Temple and Schur bounds for Cr₄ as a square with coupled diagonals

All 4 sites are Cr³⁺ (s = 3/2). H = Σ J Sᵢ·Sⱼ over 6 bonds (model values, cm⁻¹):
J = 20 on 1–3, 2–4
J = 8 on 3–4
J = 6 on 1–2, 2–3
J = 4 on 1–4
Bound E(S), the lowest energy of total spin S, and find the ground state's spin.

Bounds are rounded outwards (lower ones down, upper ones up), and the terms of Schur's sum are rounded up. Errors and differences come from the printed numbers.

With S(…) summing spins, H is H₀ = 20 S₁·S₃ + 20 S₂·S₄ + 6 S(1,3)·S(2,4) plus V = −2 S₁·S₄ + 2 S₃·S₄. If S(1,3) and S(2,4) have spins a and b, H₀ has Kambe's levels ε = 7 a(a+1) + 7 b(b+1) + 3 S(S+1) − 150. Piece by piece,
  −2 S₁·S₄ ≥ −2×(3/2)×(3/2) = −4.5
  2 S₃·S₄ ≥ −2×(3/2)×(3/2 + 1) = −7.5
So V ≥ −4.5 − 7.5 = −12.

By Weyl, a sector's nth level is at least its nth ε − 12; ρ is this bound for n = 2. Its first Kambe state has ⟨H⟩ = η ≥ E, where each bond of V adds J × projection factors × the dot product of the groups it joins. V's squared elements w to other states follow from 6j symbols, and only nonzero ones are listed. Temple gives E ≥ η − Σw/(ρ − η) if η < ρ. The Schur complement gives E ≥ L if L < ρ and Σ w/(ε − 12 − L) ≤ η − L.

S = 0, 4 multiplets: (a, b) = (0, 0) at ε = −150, (1, 1) at −122, (2, 2) at −66, (3, 3) at 18.
  η = −150 + 0 + 0 = −150, and ρ = −134.
  To (1, 1) at −122: w = (−2 − 2)²×75/16 = 75
  Temple: E ≥ −150 − 75/16 ≥ −154.69.
  Schur: L = −153.79 works, as 75/19.79 ≤ 3.79 ≤ 3.79.

S = 1, 9 multiplets: (a, b) = (0, 1) at ε = −130, (1, 0) at −130, (1, 1) at −116, (1, 2) at −88, …
  η = −130 + 0 + 0 = −130. The lowest ε is degenerate, so Weyl's E ≥ −142 stands.

Diagonalization certifies −152.49573 ≤ E(0) ≤ −152.49572. Errors from that upper end, relative to η − E ≈ −150 + 152.49572 = 2.49572, with Schur and Ritz keeping the lowest Kambe states exactly:
  Weyl: ≥ −162 (381%)
  Temple: ≥ −154.69 (88%)
  1 state: ≥ −153.79 (52%), ≤ −150 (100%)
  2 states: ≥ −152.5012 (0.22%), ≤ −152.462 (1.4%)
  3 states: ≥ −152.49573 (<0.01%), ≤ −152.49569 (<0.01%)
Second-order perturbation theory, −150 − 75/28 ≈ −152.68, is too low by 7.4% of η − E.

For other spins Weyl gives E(2) ≥ −116 from (1, 1), E(3) ≥ −70 from (1, 2), E(4) ≥ −18 from (2, 2), and no less for the rest. So S = 0 is lowest, by between −142 + 152.49572 = 10.49572 and −130 + 152.49573 = 22.49573 cm⁻¹.